A stack of five layers of electrons and holes

Fermions with the Coulomb interaction fill parallel planes, each with density 1/(πr_s²) and a neutralizing background in that plane, with no tunnelling. In Hartree units, we bound the ground-state energy per particle, ε, for d = 10, 30 and 50.

Layer | Height z | Charge | r_s | Flavours | Principal masses
1 | 0 | −1 | 20 | 2 | 5, 20
2 | d | 1 | 20 | 4 | 1, 9
3 | 3d | 1 | 20 | 2 | 2, 10
4 | 4d | 1 | 15 | 2 | 0.5, 2
5 | 5d | −1 | 15 | 2 | 5

Bounds on ε are rounded outwards (lower ones down, upper ones up). Gaps and the trial's gain come from the printed numbers.

A layer with ν flavours has kinetic energy at least t = 1/(ν m r_s²), and its Fermi sea has the exchange energy −8/(3π√ν r_s), with m the masses' geometric mean and exchange reduced by the ellipse. From above, each layer is independently a sea, a polarized sea or a crystal (a polarized determinant of Gaussians on a triangular lattice). Let x be its share of the particles.

Layer | Share x | t | Exchange | Best state | Kinetic | Potential
1 | 9/59 | 0.000125 | −0.0291 | crystal | 0.00195 | −0.05365
2 | 9/59 | 0.000208 | −0.0197 | crystal | 0.00385 | −0.05139
3 | 9/59 | 0.000280 | −0.0288 | crystal | 0.00286 | −0.05253
4 | 16/59 | 0.00222 | −0.0388 | crystal | 0.00962 | −0.06495
5 | 16/59 | 0.000444 | −0.0400 | crystal | 0.00339 | −0.07004
So Σxt = 0.00082 and ε ≤ −0.0557.

From below (Onsager, Lieb–Narnhofer), smear each charge of layer i, and its background, over a ball of radius Rᵢ, and let zᵢⱼ be the layers' distances. By Newton's theorem that can only lower repulsion, and leaves attraction alone if Rᵢ + Rⱼ ≤ zᵢⱼ. The smeared energy is positive, once the self-energies 3x/(5R) are added. A sheet's potential is −2πn|z|, so unsmearing the backgrounds costs xᵢ⟨|zᵢⱼ + h − h′| − zᵢⱼ⟩/r_s,j² for each ordered pair of layers, h and h′ being heights in their balls. Within a layer that's 18xR/(35r_s²). For hollow shells 3/5 and 18/35 become 1/2 and 2/3.

d = 10 | 1 | 2 | 3 | 4 | 5
R | 5 | 5 | 15 | 5 | 5
R/r_s | 0.25 | 0.25 | 0.75 | 0.33 | 0.33
self-energy | 0.01831 | 0.01831 | 0.00610 | 0.03254 | 0.03254
own background | 0.00098 | 0.00098 | 0.00294 | 0.00310 | 0.00310
Opposite charges about touch for 1–2 (5 + 5 ≤ 10), 3–5 (15 + 5 ≤ 20) and 4–5 (5 + 5 ≤ 10). The overlap 3–4 (15 + 5 > 10) costs 0.00053. So ε ≥ 0.00082 − 0.10780 − 0.01110 − 0.00053, which certifies −0.1187.

d = 30 | 1 | 2 | 3 | 4 | 5
R | 15 | 15 | 21.4 | 15 | 15
R/r_s | 0.75 | 0.75 | 1.1 | 1.0 | 1.0
self-energy | 0.00610 | 0.00610 | 0.00428 | 0.01085 | 0.01085
own background | 0.00294 | 0.00294 | 0.00420 | 0.00930 | 0.00930
Opposite charges about touch for 1–2 (15 + 15 ≤ 30) and 4–5 (15 + 15 ≤ 30). The overlap 3–4 costs less than 0.00001. So ε ≥ 0.00082 − 0.03818 − 0.02868 − 0.00001, which certifies −0.0661.

d = 50 | 1 | 2 | 3 | 4 | 5
R | 21.6 | 21.6 | 21.6 | 16.2 | 16.2
R/r_s | 1.1 | 1.1 | 1.1 | 1.1 | 1.1
self-energy | 0.00424 | 0.00424 | 0.00424 | 0.01004 | 0.01004
own background | 0.00424 | 0.00424 | 0.00424 | 0.01004 | 0.01004
No two layers' balls overlap. So ε ≥ 0.00082 − 0.03280 − 0.03280, which certifies −0.0648.

ε ≥ | d = 10 | d = 30 | d = 50
equal shells | −0.1111 (R = 5) | −0.0681 (R = 14.5) | −0.0681 (R = 14.5)
unequal shells | −0.1046 | −0.0676 | −0.0674
unequal balls | −0.1187 | −0.0661 | −0.0648
best gap/0.0565, the trial's gain over Σxt | 87% | 18% | 16%